Two qubits with antisymmetric exchange, and two modes with transverse coupling

With Pauli matrices X, Y, Z and untruncated oscillators a and b, in units of a's quantum,
H = 0.25(Z₁ + Z₂) − 0.5(X₁Z₂ − Z₁X₂) + a†a + b†b + 0.4X₁(a + a†) + 0.5X₂(b + b†).
Bound the ground energy E from below, by sums of squares and by constraints on the ground state's moments.

Bounds are rounded outwards (lower ones down, upper ones up). Gaps and percentages come from the printed numbers, unless stated otherwise.

H is real. A Ritz state with up to 8 quanta gives E ≤ −1.34630433, which is S ≈ 0.228 below the uncoupled level at −1.118. Dropping the squares A†A with A = 0.4X₁ + a and A†A with A = 0.5X₂ + b leaves −0.41 + 0.25(Z₁ + Z₂) − 0.5(X₁Z₂ − Z₁X₂), so E ≥ −1.5281, a gap of 0.80 S.

Any other squares A†A may be dropped too, if what remains acts on the qubits alone. Letting A combine a, a†, b, b† and qubit operators of the same symmetry gives −1.3571, closing 94% of that gap. Further terms in A, the best pair first, with the runners-up in brackets:
X₁Z₂b and X₁Z₂b†: −1.3515, 97% closed (in their place, the pair with Y₁Y₂b would reach about −1.3539 and that with Z₂b −1.3542).
Z₁X₂a and Z₁X₂a†: −1.3490, 99% closed (in their place, the pair with X₂b would reach about −1.3499 and that with iX₁Y₂b −1.3500).
X₂b and X₂b†: −1.3474, 99% closed (in their place, the pair with iX₁Y₂b would reach about −1.3474 and that with iY₁Z₂b −1.3476).

Pruned and rounded, such a certificate is H = R + Σ Qᵢⱼvᵢ†vⱼ, with Q positive semidefinite and given by its lower triangle:
v = (X₁, X₂, X₁X₂, iX₁Y₂, iY₁X₂, Z₁X₂, a, a†, b, X₁Z₂b, X₁Z₂b†),
Q = [0.309; 0.008, 0.185; −0.014, −0.055, 0.018; 0.056, 0.219, −0.069, 0.377; −0.238, 0.015, 0.009, −0.047, 0.233; −0.06, 0.086, −0.02, 0.057, 0.086, 0.076; 0.321, 0.005, 0.004, 0.015, −0.084, 0.032, 0.968; 0.079, −0.005, −0.004, 0.015, −0.084, −0.032, 0, 0.032; 0, 0, 0, 0, 0, 0, 0, 0, 0.001; −0.026, 0.085, −0.027, 0.406, −0.015, −0.034, −0.006, −0.001, 0, 0.955; 0.026, 0.085, −0.027, 0.094, −0.015, 0.034, 0.001, 0.006, 0, 0, 0.044].
Expanding reproduces H's terms with oscillators, for example:
X₁a: 0.321 + 0.079 = 0.4
X₂b: 0.406 + 0.094 = 0.5
a†a: 0.968 + 0.032 = 1
b†b: 0.001 + 0.955 + 0.044 = 1
X₂a: 0.005 − 0.005 = 0
iY₂b: 0.027 − 0.027 = 0
Z₂b: −0.026 + 0.026 = 0
X₁X₂a: 0.004 − 0.004 = 0
iX₁Y₂a: −0.015 + 0.015 = 0
iY₁X₂a: 0.084 − 0.084 = 0
What remains is R = −1.274 − 0.062X₁ + 0.096Z₁ + 0.028X₂ + 0.112Z₂ − 0.016X₁X₂ − 0.062X₁Z₂ + 0.024Z₁X₂ + 0.094Z₁Z₂, whose lowest eigenvalue gives E ≥ −1.392. This short version closes 75% of the first gap.

Allowing every A that is linear in the oscillators is the same as minimizing ⟨H⟩ over moments of degree 2 with all ⟨A†A⟩ ≥ 0, and gives −1.34660. An eigenstate also has ⟨[H, O]⟩ = 0, which that optimum violates. Of the most violated cases, these four gain most, with shares from unrounded bounds:
[H, X₁b²] = −X₁X₂b − 2X₁b² + 0.5iY₁b² + iY₁X₂b² has the mean 0.0091. Imposed alone, it closes 3.9% of what is left.
[H, X₁X₂b] = −0.5X₁ + i(Y₁b − Y₂b) − X₁X₂b + 0.5i(X₁Y₂b + Y₁X₂b) has the mean −0.0033. Imposed alone, it closes 1.4% of what is left.
[H, Z₁Z₂b] = −0.5iZ₁Y₂ + i(Y₁b − Y₂b) − Z₁Z₂b − 0.8i(Y₁Z₂ab + Y₁Z₂a†b) − i(Z₁Y₂b² + Z₁Y₂b†b) has the mean 0.0033. Imposed alone, it closes 1.2% of what is left.
[H, iY₂b] = −0.5Z₂ + 0.5X₂b − iY₂b − X₁X₂b − Z₁Z₂b − Z₂b² − Z₂b†b has the mean 0.0037. Imposed alone, it closes under 1% of what is left.
A ground state has ⟨O†[H, O]⟩ ≥ 0 as well, since O cannot lower its energy. The cases that limit the fourth moments are
O = a²: ⟨0.8X₁a†²a + 2a†²a²⟩ ≤ 0.
O = ab: ⟨0.5X₂a†b†a + 0.4X₁a†b†b + 2a†b†ab⟩ ≤ 0.
O = b²: ⟨X₂b†²b + 2b†²b²⟩ ≤ 0.

In the table O runs over the products whose commutator fits the degree, and ⟨Oᵢ†[H, Oⱼ]⟩ is a positive matrix.
constraints | moments | lower bound | gap/S | time
degree 2: squares | 125 | −1.34660 | 0.0013 | 30 ms
and [H, O] | 125 | −1.34645 | 6.4e-4 | 50 ms
and O†[H, O] | 125 | −1.34643 | 5.5e-4 | 0.1 s
degree 4: squares alone | 571 | −1.34660 | 0.0013 | 0.9 s
and O†[H, O] for O = a², ab, b² | 571 | −1.3463060 | 7.3e-6 | 0.9 s
and [H, O] | 571 | −1.34630521 | 3.9e-6 | 1 s
and O†[H, O] | 571 | −1.34630434* | 4.4e-8 | 4 s
*Proved, but the solver was too inaccurate to tell whether these constraints give more.
Squares of degree 4 alone gain nothing, as their quartic terms cannot cancel. The solver's residuals are bounded with the ground state's ‖aᵏψ‖ ≤ 0.4ᵏ and ‖bᵏψ‖ ≤ 0.5ᵏ, which follow from taking those powers for O. Maximizing ⟨H⟩ under the last row's constraints gives E ≤ −1.3463043 with no trial state.

With ⟨H⟩ held below the Ritz bound, the sixth row encloses these moments of the equal mixture of ground states:
moment | first row's optimum (uncertified) | proved
⟨Z₁⟩ | −0.505 | [−0.5058, −0.5057]
⟨Z₂⟩ | −0.424 | [−0.4248, −0.4247]
⟨X₁Z₂⟩ | 0.764 | [0.7636, 0.7637]
⟨Z₁X₂⟩ | −0.833 | [−0.8337, −0.8336]
⟨X₁a⟩ | −0.222 | [−0.2213, −0.2212]
⟨X₂b⟩ | −0.303 | [−0.3019, −0.3018]
⟨a²⟩ | 0.089 | [0.0884, 0.0885]
⟨a†a⟩ | 0.057 | [0.0569, 0.0570]
⟨b†b⟩ | 0.108 | [0.1067, 0.1068]